Is the ground state in a magnetic field rotationally symmetric?

(a) A particle in the plane has H = −∇² − BL + B²r²/4 + v, with L its angular momentum, B = 2 and v = r⁴/4 − r². Let E(m) be its lowest energy with L = m. Without a field the ground state has m = 0. Prove or refute that it still has.
(b) As in (a), with v = r⁴/2 − r².
(c) As in (a), with v = 2r⁴ − r².

Bounds are rounded outwards (lower ones down, upper ones up). Differences and percentages come from the rounded numbers as printed.

(a) For ψ = rᵐe^(imθ)f(r) with m ≥ 0, f is a radial function in 2m + 2 dimensions with V = v + B²r²/4 − mB, and E(−m) = E(m) + 2mB.

For m = 1, V = r⁴/4 − 2. Take f = (1 + 2r²/3)φ with φ = e^(−5r²/6), so that f′/φ = −10r³/9 − r/3. Averaging over the normalized φ², ⟨rⁿ⁺²⟩/⟨rⁿ⟩ = 3(n + 4)/10, so ⟨r²⟩ = 6/5, ⟨r⁴⟩ = 54/25, ⟨r⁶⟩ = 648/125 and ⟨r⁸⟩ = 1944/125. Then
  norm = ⟨4r⁴/9 + 4r²/3 + 1⟩ = 24/25 + 8/5 + 1 = 89/25
  kinetic = ⟨100r⁶/81 + 20r⁴/27 + r²/9⟩ = 32/5 + 8/5 + 2/15 = 122/15
  potential = ⟨r⁸/9 + r⁶/3 − 23r⁴/36 − 8r²/3 − 2⟩ = 216/125 + 216/125 − 69/50 − 16/5 − 2 = −781/250
and E(1) ≤ (122/15 − 781/250)/(89/25) = 3757/2670 < 1.408.

For m = 0, V = r⁴/4. For real W(r), integrating ‖ψ′ + Wψ‖² by parts gives H = A†A + U, with A = d/dr + W and U = V + div W − W², where div W = W′ + W/r (it is enough to treat ψ that vanish near r = 0). As A†A ≥ 0, E(0) ≥ inf U, and a number lies under U if the difference can be written with no negative term. With W = kr² + br + a, U = (1/4 − k²)r⁴ − 2bkr³ − (2ak + b²)r² + (3k − 2ab)r + 2b − a² + a/r, and inf U is largest near a = 0.0774, b = 0.486 and k = 0.304. For W = 7r²/25 + 13r/25 + 3/50,
  div W = 21r/25 + 26/25 + 3/(50r) and W² = 49r⁴/625 + 182r³/625 + 38r²/125 + 39r/625 + 9/2500
  U = 429r⁴/2500 − 182r³/625 − 38r²/125 + 486r/625 + 2591/2500 + 3/(50r)
  r(U − 57/40) = 429r⁵/2500 − 182r⁴/625 − 38r³/125 + 486r²/625 − 1943r/5000 + 3/50 = (r − 4/3)²[(r − 1/3)²(429r/2500 + 351/1250) + 41r/240000 + 51/20000] + 631r³/240000 + 23r²/180000 ≥ 0
so E(0) ≥ 57/40 = 1.425.

So the claim is false. Uncertified, the levels for m = 0 to 3 are 1.4771, 1.3982, 1.6243 and 2.0907. The proved E(0) − E(1) ≥ 1.425 − 1.408 = 0.017 is 22% of the numerical difference.

(b) For m = 0, V = r⁴/2. The state ψ = e^(−ar²/2) has ⟨rⁿ⁺²⟩/⟨rⁿ⟩ = (n + 2)/(2a), and kinetic energy a. So ⟨H⟩ = a + 1/a², which has a minimum near a = 1.26, and a = 4/3 gives E(0) ≤ 4/3 + 9/16 = 91/48 < 1.90.

For m = 1, V = r⁴/2 − 2. For real W(r), integrating ‖f′ + Wf‖² by parts gives H = A†A + U, with A = d/dr + W and U = V + div W − W², where div W = W′ + 3W/r (it is enough to treat f that vanish near r = 0). As A†A ≥ 0, E(1) ≥ inf U, and a number lies under U if the difference can be written with no negative term. With W = br² + a, U = (1/2 − b²)r⁴ − 2abr² + 5br − a² − 2 + 3a/r, and inf U is largest near a = 0.623 and b = 0.696. For W = 2r²/3 + 2/3,
  div W = 10r/3 + 2/r and W² = 4r⁴/9 + 8r²/9 + 4/9
  U = r⁴/18 − 8r²/9 + 10r/3 − 22/9 + 2/r
  r(U − 2) = r⁵/18 − 8r³/9 + 10r²/3 − 40r/9 + 2 = (r − 1)²[(r − 2)²(r/18 + 1/3) + 7r/18 + 23/72] + (1/8)(r − 5/3)² ≥ 0
so E(1) ≥ 2.

With the same W, each further unit of m adds 2W/r − B = 4r/3 − 2 + 4/(3r) to U, and 4r²/3 − 2r + 4/3 = (4/3)(r − 1)² + 2r/3 ≥ 0. So the bound holds for every m ≥ 1, and the claim is true here.

Uncertified, the levels for m = 0 to 2 are 1.861, 2.281 and 3.086. The proved E(1) − E(0) ≥ 2 − 1.9 = 0.1 is 24% of the numerical difference.

(c) For m = 0, V = 2r⁴. The state ψ = e^(−ar²/2) has ⟨rⁿ⁺²⟩/⟨rⁿ⟩ = (n + 2)/(2a), and kinetic energy a. So ⟨H⟩ = a + 4/a², which has a minimum near a = 2.00, and a = 2 gives E(0) ≤ 2 + 1 = 3.

For m = 1, V = 2r⁴ − 2. With W = ar, U = 2r⁴ − a²r² + 4a − 2, and inf U is largest near a = 2.00. For W = 2r,
  div W = 8 and W² = 4r²
  U = 2r⁴ − 4r² + 6
  U − 4 = 2r⁴ − 4r² + 2 = 2(r² − 1)² ≥ 0
so E(1) ≥ 4.

With the same W, each further unit of m adds 2W/r − B = 2 to U. So the bound holds for every m ≥ 1, and the claim is true here.

Uncertified, the levels for m = 0 to 2 are 2.954, 4.796 and 7.249. The proved E(1) − E(0) ≥ 4 − 3 = 1 is 54% of the numerical difference.